Two-sided bounds for a Dirac particle in the soft-core Coulomb potential

In the continuum in three dimensions (ħ = c = 1, unit mass), the radial Dirac equations are G′ + κG/r = (1 + E − V)F and F′ − κF/r = (1 − E + V)G, with V = −2/√(r² + 4). Bound the lowest level above −1 for κ = −1 (1s1/2), κ = −2 (2p3/2) and κ = 1 (2p1/2). Errors are relative to the binding energy 1 − E.

Bounds are rounded outwards (lower ones down, upper ones up). Errors come from the printed numbers.

Eliminating F shows that Q = ∫[(G′ + κG/r)²/(1 + E − V) + (1 − E + V)G²] dr vanishes on an eigenfunction. Its denominator is positive for E > −1, as V ≤ 0. Completing the square with any guess y(r) for −F/G gives Q ≥ ∫(1 + y²)(L − E)G² dr, where L = V + (1 − y² + y′ − 2κy/r)/(1 + y²). So E ≥ inf L. Since Q falls as E rises, any G with Q < 0 at a trial energy under 1 puts a level below it (Talman's minimax). Averages are taken in G². From a simple start, and with coefficients from convex optimization, each step adds the term that does best and can be rounded and proved in interval arithmetic, with near ties going to the shorter formula. A few of the others, picked by rank, are compared with it, using unrounded and uncertified optima. The tables give L at a few radii, the lower bound's error, and the time to round and prove it. Errors are measured from the middle of a validated node count's interval.

Take κ = −1 (1s1/2).
1. With y = 0.3, L = V + (0.91 + 0.6/r)/1.09 ≥ 0.396, tightest at r ≈ 1.7.
2. Adding r/(25 + r²) removes 95% of the error. That gain would be 95% as large with r e^(−0.2r) and 32% with r/(10 + r). With y = 0.02 + 3.574r/(25 + r²), y′ + 2y/r = 0.04/r + 3.574(75 + r²)/(25 + r²)² and L ≥ 0.4882, tightest at r ≈ 1.0 and 3.2.
3. Adding e^(−0.5r) removes 43% of the error. That gain would be 86% as large with 1/(2 + r) and 22% with r/(10 + r). With y = 0.17 + 2.287r/(25 + r²) − 0.17e^(−0.5r), y′ + 2y/r = 0.34/r + 2.287(75 + r²)/(25 + r²)² + 0.085(r − 4)e^(−0.5r)/r and L ≥ 0.4905, tightest at r ≈ 1.2 and 3.0.
4. Adding e^(−2r) removes 69% of the error. That gain would be 84% as large with r/(0.5 + r) and 44% with r/(0.1 + r). With y = 0.58 − 1.07r/(25 + r²) − 0.653e^(−0.5r) + 0.093e^(−2r), y′ + 2y/r = 1.16/r − 1.07(75 + r²)/(25 + r²)² + 0.3265(r − 4)e^(−0.5r)/r + 0.186(1/r − 1)e^(−2r) and L ≥ 0.49261, tightest at r ≈ 0.68 and 2.5.
A node count gives 0.493538 < E < 0.493539.
step | L(0.5) | L(1.2) | L(2.2) | L(3.5) | L(6) | error | time
1 | 0.966 | 0.436 | 0.412 | 0.496 | 0.610 | 19% | 20 ms
2 | 0.5112 | 0.4887 | 0.4920 | 0.4887 | 0.5407 | 1.1% | 60 ms
3 | 0.4994 | 0.4906 | 0.4916 | 0.4917 | 0.5337 | 0.60% | 0.2 s
4 | 0.49446 | 0.49380 | 0.49274 | 0.49319 | 0.49614 | 0.18% | 0.3 s
G = r e^(−0.6r) has ⟨V⟩ ≈ −0.66261 and ⟨0.6²/(1.505 − V)⟩ ≈ 0.16730, whose sum is below −0.495, so E ≤ 0.505 (2.3%). G = r e^(−0.919√(r² + 6.25)) has ⟨V⟩ ≈ −0.6779962 and ⟨(0.919r/√(6.25 + r²))²/(1.49371 − V)⟩ ≈ 0.1716975, whose sum is below −0.50629, so E ≤ 0.49371 (0.034%). The Schrödinger equation gives about 0.50000, rest mass included, which these bounds exclude even without the node count.

Take κ = −2 (2p3/2).
1. With y = 0.3, L = V + (0.91 + 1.2/r)/1.09 ≥ 0.646, tightest at r ≈ 2.9.
2. Adding r/(1 + r²) removes 95% of the error. That gain would be 95% as large with e^(−0.5r). With y = 0.4329 − 0.518r/(1 + r²), y′ + 4y/r = 1.7316/r − 0.518(5 + 3r²)/(1 + r²)² and L ≥ 0.6842, tightest at r ≈ 1.7, 3.3 and ∞.
3. Adding e^(−0.5r) removes 36% of the error. That gain would be 91% as large with 1/(0.5 + r). With y = 0.37 − 0.07r/(1 + r²) − 0.3364e^(−0.5r), y′ + 4y/r = 1.48/r − 0.07(5 + 3r²)/(1 + r²)² + 0.1682(r − 8)e^(−0.5r)/r and L ≥ 0.6849, tightest at r ≈ 1.4 and 4.1.
A node count gives 0.68616404 < E < 0.68616405.
step | L(1) | L(2.3) | L(3.7) | L(5.5) | L(8) | error | time
1 | 1.041 | 0.657 | 0.657 | 0.693 | 0.730 | 13% | 10 ms
2 | 0.7220 | 0.6847 | 0.6843 | 0.6856 | 0.6868 | 0.63% | 0.1 s
3 | 0.6872 | 0.6859 | 0.6850 | 0.6864 | 0.6947 | 0.40% | 0.1 s
G = r² e^(−0.63r) has ⟨V⟩ ≈ −0.493912 and ⟨0.63²/(1.6889 − V)⟩ ≈ 0.182772, whose sum is below −0.3111, so E ≤ 0.6889 (0.87%). G = r² e^(−0.738√(r² + 4)) has ⟨V⟩ ≈ −0.4989976085 and ⟨(0.738r/√(4 + r²))²/(1.686165 − V)⟩ ≈ 0.1851617638, whose sum is below −0.313835, so E ≤ 0.686165 (0.00030%).

Take κ = 1 (2p1/2).
1. With y = −1.14/r + 0.24, y′ − 2y/r = 3.42/r² − 0.48/r and L ≥ 0.621, tightest at r ≈ 2.8.
2. Adding 1/(2 + r) removes 97% of the error. That gain would be 97% as large with r/(1 + r). With y = −1.066/r + 0.45 − 1.234/(2 + r), y′ − 2y/r = 3.198/r² − 0.9/r + 1.234(4 + 3r)/(r(2 + r)²) and L ≥ 0.6631, tightest at r ≈ 3.1 and ∞.
3. Adding r/√(25 + r²) removes 83% of the error. That gain would be 86% as large with r e^(−0.1r). With y = −1.085/r + 0.364 − 0.9655/(2 + r) + 0.0755r/√(25 + r²), y′ − 2y/r = 3.255/r² − 0.728/r + 0.9655(4 + 3r)/(r(2 + r)²) − 0.0755(25 + 2r²)/(25 + r²)^(3/2) and L ≥ 0.66404, tightest at r ≈ 2.7 and 6.3.
A node count gives 0.6642383 < E < 0.6642384.
step | L(0.8) | L(2) | L(3.3) | L(5.1) | L(8) | error | time
1 | 0.876 | 0.651 | 0.626 | 0.672 | 0.732 | 13% | 50 ms
2 | 0.6638 | 0.6645 | 0.6632 | 0.6649 | 0.6667 | 0.34% | 0.2 s
3 | 0.66436 | 0.66431 | 0.66411 | 0.66412 | 0.66422 | 0.059% | 0.3 s
G = r² e^(−0.66r) has ⟨V⟩ ≈ −0.509518 and ⟨(3/r − 0.66)²/(1.6672 − V)⟩ ≈ 0.176671, whose sum is below −0.3328, so E ≤ 0.6672 (0.88%). G = r² e^(−0.79√(r² + 4)) has ⟨V⟩ ≈ −0.51790112 and ⟨(3/r − 0.79r/√(4 + r²))²/(1.664265 − V)⟩ ≈ 0.18216541, whose sum is below −0.335735, so E ≤ 0.664265 (0.0079%).

Without the node counts, the best bounds above put E(−2) − E(−1) between 0.1911 and 0.1936, and E(1) − E(−2) between −0.0222 and −0.0206, which fixes the sign of this spin–orbit splitting.